Inner projections for two electrons on a sphere, with truncated Coulomb repulsion

Two electrons on the surface of a sphere in ℝ³ have H = −½(∇₁² + ∇₂²) + V, with V = 2/(0.5 + r) along the chord r, for unit radius. E is the lowest level of symmetry ¹P°, whose states are functions of r times z₁ + z₂.

Bounds are rounded outwards (lower ones down, upper ones up). Gaps come from the printed numbers.

Write the state as f(r) times the free state with orbital momenta 0 and 1. On f, H = 1 + K + V, and means ⟨…⟩ have the weight r(4 − r²) on [0, 2]. Here Krᵏ = ¼k(k + 4) rᵏ − k² rᵏ⁻², so Kr² = −4 + 3r² and Kr³ = −9r + (21/4)r³. Its levels are 0, 3, 8, … ⟨Krᵏ⟩ = 0 and ⟨r⟩ = 16/15 give ⟨r²⟩ = 4/3, ⟨r³⟩ = 64/35, ⟨r⁴⟩ = 8/3, ⟨r⁵⟩ = 256/63, ⟨r⁶⟩ = 32/5 and ⟨r⁷⟩ = 1024/99.

Schwarz's inequality gives V ≥ |g⟩⟨g|/⟨g²/V⟩ for any g. Choosing g = (K − ε)f makes this weaker repulsion solvable: it lifts as many of K's levels above ε as the quadratic form G = ⟨fg⟩ + ⟨g²/V⟩ has negative directions. Try f = 1, with Kf = 0 and 1/V = (0.5 + r)/2:
⟨(0.5 + r)f²⟩ = ⟨1/2 + r⟩ = 1/2 + 16/15 = 47/30.
So G = (47/60)ε² − ε, negative from 0 to 1.277. Hence E − 1 ≥ 1.276.

At ε = 1.344, one level must be lifted:
f = 1 + 0.33r² − 0.082r³
g = −2.664 + 0.738r + 0.54648r² − 0.320292r³
⟨fg⟩ ≈ ⟨−2.664 + 0.738r − 0.33264r² + 0.141696r³ + 0.1198224r⁴ − 0.1505077r⁵ + 0.02626394r⁶⟩ ≈ −2.18519
⟨g²/V⟩ ≈ ⟨1.774224 + 2.565432r − 2.557782r² − 0.5552207r³ + 1.213032r⁴ − 0.1745719r⁵ − 0.1493864r⁶ + 0.05129348r⁷⟩ ≈ 2.18491.
G ≈ −0.00028 < 0, so E − 1 ≥ 1.344. Bazley's projection on 1, 2, 4, 8 and 16 of K's eigenfunctions gives 1.276, 1.330, 1.3442, 1.34702 and 1.347394.

Building f from the first n of 1, r², r³, …, with Rayleigh–Ritz in the same, encloses E − 1. Gaps are relative to V's shift of this level, about 1.35.
n | lower | upper | gap | time
2 | 1.330 | 1.352 | 1.6% | 10 ms
3 | 1.3441 | 1.3478 | 0.27% | 10 ms
4 | 1.34683 | 1.34747 | 0.047% | 10 ms
6 | 1.347412 | 1.347430 | 0.0013% | 20 ms
8 | 1.34742890 | 1.34742933 | 3.2×10⁻⁵% | 40 ms
12 | 1.34742932040 | 1.34742932063 | 1.7×10⁻⁸% | 70 ms
So 2.34742932040 ≤ E ≤ 2.34742932063.